How low can the lattice energy of rigid-ion Mg₃NP be, over all crystal structures?

Ions are modelled as classical hard spheres with central point charges: Mg²⁺ of radius 0.7 Å, N³⁻ of radius 1.45 Å and P³⁻ of radius 2.1 Å. Two ions that don't overlap have the energy Z_i Z_j/r, with r in Å, so the unit is e²/(4πε₀ Å), about 14.4 eV. The radii only define a model, which needn't reproduce a real compound. Bound E₀, the infimum of the Ewald energy per formula unit over all periodic arrangements with the composition Mg₃NP, at any density and with any cell.

Bounds are rounded outwards (lower ones down, upper ones up), and the separate crystals' energies up. Gaps come from the printed bounds, as does the final percentage saved, which is rounded up.

Onsager spreads each charge over its ion's surface. By Newton's theorem no pair energy changes, and the total with the self-energies Z²/(2R) is a nonnegative field energy. So E₀ ≥ −(12/0.7 + 9/1.45 + 9/2.1)/2 ≈ −(17.1429 + 6.2069 + 4.2857)/2 ≥ −13.82. Shells of like sign may overlap, since that only lowers their repulsion. So the cations' shells can grow by δ if the anions' shrink by δ. The best δ solves 12/(0.7 + δ)² = 9/(1.45 − δ)² + 9/(2.1 − δ)², and δ = 0.36 gives E₀ ≥ −(12/1.06 + 9/1.09 + 9/1.74)/2 ≈ −(11.3208 + 8.2569 + 5.1724)/2 ≥ −12.38.

The contact distances are Mg–Mg 1.4, Mg–N 2.15, Mg–P 2.8, N–N 2.9, N–P 3.55, P–P 4.2, and the radius ratios are 0.48 and 0.33. Each structure type (or its antitype) below has its free parameters tuned within a range and is shrunk until ions touch. Only the nearest shells are listed.
type | N around Mg | P around Mg | touching, to 0.5% | volume (Å³) | E, at most
tilted perovskite (c/a = 2.31) | 2 at 2.15, 2 at 4.52 | 1 at 2.80, 2 at 2.97 | Mg–N, Mg–P, N–P | 77.5 | −10.448
cubic perovskite | 2 at 2.15, 8 at 4.81 | 4 at 3.04, 8 at 5.27 | Mg–N | 79.5 | −10.361
BaNiO₃ (c/a = 1) | 2 at 2.15, 2 at 4.63 | 2 at 2.90, 2 at 3.39 | Mg–N, N–N | 84.5 | −10.086
ilmenite (c/a = 2.61) | 1 at 2.15, 1 at 2.63 | 1 at 2.80, 1 at 3.11 | Mg–N, Mg–P, P–P | 113 | −9.599
The first is R-3c (hexagonal axes) with a = 6.146 and c/a = 2.311, P at (0, 0, 1/4), N at (0, 0, 0), Mg at (0.456, 0, 1/4). Separate crystals, (1/2) Mg₃N₂ (corundum type, −11.6404 each) + (1/2) Mg₃P₂ (corundum type, −8.7959 each), give −10.218.
The tilted perovskite type lies 1.932 above the better smearing bound. No shells overlap in it, so all of that is field energy.

More generally, replace each pair energy by a smooth h_ij(r) that is no larger beyond contact. If the matrix of Fourier transforms ĥ_ij(k) is positive semidefinite, the sum of h over all pairs and self-pairs is a sum of squares over k, so E₀ ≥ −[3h_MgMg(0) + h_NN(0) + h_PP(0)]/2. A semidefinite program takes h_ij as a Gaussian-smoothed pair energy plus a polynomial in r² times a Gaussian, and interval arithmetic verifies it. Its dual is the relaxed optimum, a set of neighbour shells (uncertified, and counted only above 0.02 neighbours) that no crystal need have. Gaps are relative to the best lattice energy found.
method | N touching Mg | P touching Mg | h_MgMg(0), h_NN(0), h_PP(0) | lower bound | gap | seconds (per Gaussian width)
ionic radii | – | – | 5.714, 6.207, 4.286 | −13.82 | 32% | –
shifted radii | – | – | 3.774, 8.257, 5.172 | −12.38 | 18% | –
degree 3 | 3.94 | 3.29 | 3.261, 8.030, 5.118 | −11.47 | 9.8% | 0.4
degree 7 | 3.52 | 2.58 | 3.318, 7.501, 4.738 | −11.097 | 6.2% | 0.6
degree 15 | 3.41 | 2.62 | 3.13276, 7.82284, 4.90887 | −11.065 | 5.9% | 1.1
degree 23 | 3.41 | 2.62 | 3.1284, 7.8285, 4.9122 | −11.063 | 5.9% | 2.1
So −11.063 ≤ E₀ ≤ −10.448.

nearest shells | relaxed optimum | tilted perovskite type
Mg around Mg | 10 at 2.81, 15.4 at 4.28 | 4 at 2.97, 4 at 3.11
N around Mg | 3.41 at 2.15, 6.97 at 4.12 | 2 at 2.15, 2 at 4.52
P around Mg | 2.62 at 2.80, 6.29 at 4.91 | 1 at 2.80, 2 at 2.97
N around N | 6.89 at 2.90, 9.73 at 4.32 | 6 at 4.27, 6 at 5.92
P around N | 7.26 at 3.55, 2.26 at 4.97 | 2 at 3.55, 6 at 3.74
P around P | 8.97 at 5.61, 9.76 at 8.38 | 6 at 4.27, 6 at 5.92
Without the hard cores between like charges, the bound falls to −11.073, and the optimum has N–N pairs at 2.81.

So forming Mg₃NP from the separate crystals above can save at most 8.3% of their lattice energy.